Ising model on the strained kagome lattice, with J₁, J₂, J₃, J₄′ and J₄″

The infinite strained kagome lattice has sites (1,−1), (1,1) of type A and (2,0) of type B, repeated with periods (4,0) and (2,2), with metric R² = x² + 4y². Each site has a spin σ = ±1, and H = Σ J σᵢσⱼ, counting each pair once, with couplings labelled by symmetry class.

class | R² | example | pairs per site
1 | 4 | (−1,1) to (1,1), A–A | 2/3
2 | 5 | (1,1) to (2,0), A–B | 4/3
3 | 13 | (1,1) to (−2,0), A–B | 4/3
4′ | 16 | (−3,1) to (1,1), A–A, a site at its midpoint | 2/3
4″ | 16 | (−2,0) to (2,0), B–B | 1/3

Bound the ground-state energy per site, E₀, for (J₁, J₂, J₃, J₄′, J₄″) = (4, 1, 1, 2, −2), (5, −1, −1, 2, −1), (6, −5, −1, 1, 1) and (3, 2, 1, 1, 1).

With spatial averages C = ⟨σᵢσⱼ⟩, the energy per site is E = (2/3)J₁C₁ + (4/3)J₂C₂ + (4/3)J₃C₃ + (2/3)J₄′C₄′ + (1/3)J₄″C₄″. An inequality that holds in every state of a small cluster can be averaged over all the cluster's symmetry images. That makes it a linear constraint on these moments in any configuration, periodic or not. Below, a, b, c, … are the values on a cluster's sites, in order, and brackets give the classes of their pairs. Each step adds a constraint that the last optimum violates, and minimizes E again. The steps were picked from a wider search, with the final certificate known.

For (4, 1, 1, 2, −2), E = (8/3)C₁ + (4/3)C₂ + (4/3)C₃ + (4/3)C₄′ − (2/3)C₄″. Term by term, E ≥ −22/3 at the moments (C₁, C₂, C₃, C₄′, C₄″) = (−1, −1, −1, −1, 1).
On the triangle a (2,0), b (−1,1), c (3,1) [ac in class 2; ab in 3; bc in 4′], ⟨(a+b+c)²⟩ = 3 + 2C₂ + 2C₃ + 2C₄′ ≥ 1, as the sum is odd, so L₁ = 1 + C₂ + C₃ + C₄′ ≥ 0. It was −2 at the last optimum; now linear programming gives E ≥ −14/3 at (−1, −1, −1, 1, 1).
On the triangle a (2,0), b (−1,1), c (1,1) [bc in 1; ac in 2; ab in 3], (a+b+c)² ≥ 1 gives L₂ = 1 + C₁ + C₂ + C₃ ≥ 0. It was −2, but (−1, −1, 1, −1, 1) still reaches −14/3.
On (−1,1), (1,1), (3,1) [ab, bc in 1; ac in 4′], (a+b+c)² ≥ 1 gives L₃ = 1 + 2C₁ + C₄′ ≥ 0. It was −2; now E ≥ −26/9 at (−1/3, −1, 1/3, −1/3, 1).
The certificate is E + 26/9 = (4/9)L₁ + (8/9)L₂ + (8/9)L₃ + (2/3)(1 − C₄″), in which no term is negative. From above, a search of periodic cells suggests σ = +1 only where x ≡ 1, 3 mod 6 (9-site cell). Per cell 4 of 6, 8 of 12, 8 of 12, 4 of 6 and 0 of 3 pairs are antiparallel, and the moments are (−1/3, −1/3, −1/3, −1/3, 1), so E₀ = −26/9.
Relative to the ordering energy (a uniformly random configuration’s energy minus this one’s), 26/9, the gap went 154%, 62%, 62%, 0, and dropping one constraint reopens it to 15% (L₁), 62% (L₂) or 62% (L₃). The simpler choice of σ = −1 only where x − y ≡ 0 mod 4 (3-site cell) has moments (−1, 0, 0, 1, 1), so the certificate's nonzero term is L₁ = 2, and it lies (4/9)·2 = 8/9 above the lower bound.

For (5, −1, −1, 2, −1), E = (10/3)C₁ − (4/3)C₂ − (4/3)C₃ + (4/3)C₄′ − (1/3)C₄″. With L₁ to L₃, E ≥ −5 at (−1, 1, 1, 1, 1).
On the sites of L₂, (b+c−a)² ≥ 1 gives L₄ = 1 + C₁ − C₂ − C₃ ≥ 0. It was −2; now E ≥ −3 at (0, 1, 0, −1, 1).
On the sites of L₁, (b+c−a)² ≥ 1 gives L₅ = 1 − C₂ − C₃ + C₄′ ≥ 0. It was −1; now E ≥ −25/9 at (−1/3, 1, −1/3, −1/3, 1).
The certificate is E + 25/9 = (10/9)L₃ + (10/9)L₄ + (2/9)L₅ + (1/3)(1 − C₄″). Take σ = −1 only where x ≡ 1 mod 6 (9-site cell). Per cell 4 of 6, 4 of 12, 4 of 12, 4 of 6 and 0 of 3 pairs are antiparallel, and the moments are (−1/3, 1/3, 1/3, −1/3, 1), so E₀ = −25/9.
Relative to the ordering energy, 25/9, the gap went 80%, 8.0%, 0, and dropping one constraint reopens it to 80% (L₃), 80% (L₄) or 8.0% (L₅). The simpler choice of σ = −1 only where x − y ≡ 0 mod 4 (3-site cell) has moments (−1, 0, 0, 1, 1), so the certificate's nonzero term is L₅ = 2, and it lies (2/9)·2 = 4/9 above the lower bound.

For (6, −5, −1, 1, 1), E = 4C₁ − (20/3)C₂ − (4/3)C₃ + (2/3)C₄′ + (1/3)C₄″. With L₁ to L₅, E ≥ −9 at (−1, 1, −1, 1, −1).
On (−1,1), (1,1), (0,2) [ab in 1; ac, bc in 2], (a+b−c)² ≥ 1 gives L₆ = 1 + C₁ − 2C₂ ≥ 0. It was −2; now E ≥ −41/9 at (−1/3, 1/3, 1/3, −1/3, −1).
On (−2,0), (2,0), (1,1) [bc in 2; ac in 3; ab in 4″], (a+b−c)² ≥ 1 gives L₇ = 1 − C₂ − C₃ + C₄″ ≥ 0. It was −2/3; now E ≥ −13/3 at (−1/3, 1/3, 1/3, −1/3, −1/3).
On (−2,0), (2,0), (0,2) [ab in 4″; ac, bc in a further class 5″, with R² = 20], (a+b−c)² ≥ 1 gives 1 + C₄″ − 2C₅″ ≥ 0. On a (2,0), b (−1,1), c (1,1), d (3,1), e (0,2) [bc, cd in 1; ac, ad, be, ce in 2; ab, de in 3; bd in 4′; ae in 5″], ⟨(b+c+d−a−e)²⟩ = 5 + 4C₁ − 8C₂ − 4C₃ + 2C₄′ + 2C₅″ ≥ 1, so 2 + 2C₁ − 4C₂ − 2C₃ + C₄′ + C₅″ ≥ 0. Adding these two with weights 1 and 2 cancels C₅″ and leaves L₈ = 5 + 4C₁ − 8C₂ − 4C₃ + 2C₄′ + C₄″ ≥ 0. It was −4/3; now E ≥ −61/15 at (−3/5, 1/5, 1/5, 1/5, −3/5).
The certificate is E + 61/15 = (4/15)L₃ + (2/5)L₄ + (34/15)L₆ + (2/15)L₇ + (1/5)L₈. Take σ = +1 only where x ≡ 0, 1, 7, 8 mod 10 (15-site cell). Per cell 8 of 10, 8 of 20, 8 of 20, 4 of 10 and 4 of 5 pairs are antiparallel, which matches the optimum, so E₀ = −61/15.
Relative to the ordering energy, 61/15, the gap went 121%, 12%, 6.6%, 0, and dropping one constraint reopens it to 6.6% (L₃), 6.6% (L₄), 105% (L₆), 1.1% (L₇) or 6.6% (L₈). For general couplings the multipliers are (4J₁ + 4J₂ + 4J₃ + 2J₄′ + 2J₄″)/15 on L₃, (6J₁ + 6J₂ − 14J₃ − 12J₄′ − 2J₄″)/15 on L₄, (4J₁ − 6J₂ + 14J₃ − 8J₄′ + 2J₄″)/15 on L₆, (2J₁ + 2J₂ + 2J₃ − 4J₄′ + 6J₄″)/15 on L₇ and (4J₄′ − 2J₁ − 2J₂ − 2J₃ − J₄″)/15 on L₈. Varying J₂ alone, the proof holds for −6 ≤ J₂ ≤ −7/2. Below −6 the structure is beaten by σ = +1 everywhere, with moments (1, 1, 1, 1, 1). Above −7/2 it is beaten by σ = −1 only at (2,0), (1,1), (5,1), with periods (2,2), (6,−2) (6-site cell), with moments (−1, 0, 0, 1, −1).

For (3, 2, 1, 1, 1), E = 2C₁ + (8/3)C₂ + (4/3)C₃ + (2/3)C₄′ + (1/3)C₄″. With L₁ to L₈, E ≥ −31/9 at (−1/3, −1, 1/3, −1/3, −1).
On the sites of L₆, (a+b+c)² ≥ 1 gives L₉ = 1 + C₁ + 2C₂ ≥ 0. It was −4/3; now E ≥ −23/9 at (−1/3, −1/3, −1/3, −1/3, −1).
On the sites of L₇, (a+b+c)² ≥ 1 gives L₁₀ = 1 + C₂ + C₃ + C₄″ ≥ 0. It was −2/3; now E ≥ −7/3 at (−1/3, −1/3, −1/3, −1/3, −1/3).
On a (−2,0), b (2,0), c (−1,1), d (1,1), e (3,1), f (0,2), add these lines, whose means follow the arrows:
  2(cd + de) → 4C₁
  2(bd + be) + ac + cf + df → 7C₂
  2(bc + ef) + ad → 5C₃
  2ce → 2C₄′
  ab → C₄″
  bf − af → 0, in class 5″
Over 2⁶ states the least sum is −5, so L₁₁ = 5 + 4C₁ + 7C₂ + 5C₃ + 2C₄′ + C₄″ ≥ 0. It was −4/3; now E ≥ −31/15 at (−3/5, −1/5, −1/5, 1/5, −3/5).
The certificate is E + 31/15 = (1/5)L₂ + (4/15)L₃ + (7/15)L₉ + (2/15)L₁₀ + (1/5)L₁₁. Take σ = +1 only where x ≡ 0, 1, 5, 6, 8 mod 10 (15-site cell). Per cell 8 of 10, 12 of 20, 12 of 20, 4 of 10 and 4 of 5 pairs are antiparallel, which matches the optimum, so E₀ = −31/15.
Relative to the ordering energy, 31/15, the gap went 67%, 24%, 13%, 0, and dropping one constraint reopens it to 4.8% (L₂), 13% (L₃), 45% (L₉), 2.2% (L₁₀) or 13% (L₁₁). As C₄″ = −3/5 − (1/5)L₂ + (2/5)L₃ + (1/5)L₉ + (6/5)L₁₀ − (1/5)L₁₁, any configuration within ε of E₀ has −3/5 − ε ≤ C₄″ ≤ −3/5 + 9ε.

The searches whose results were kept took 0.3 s.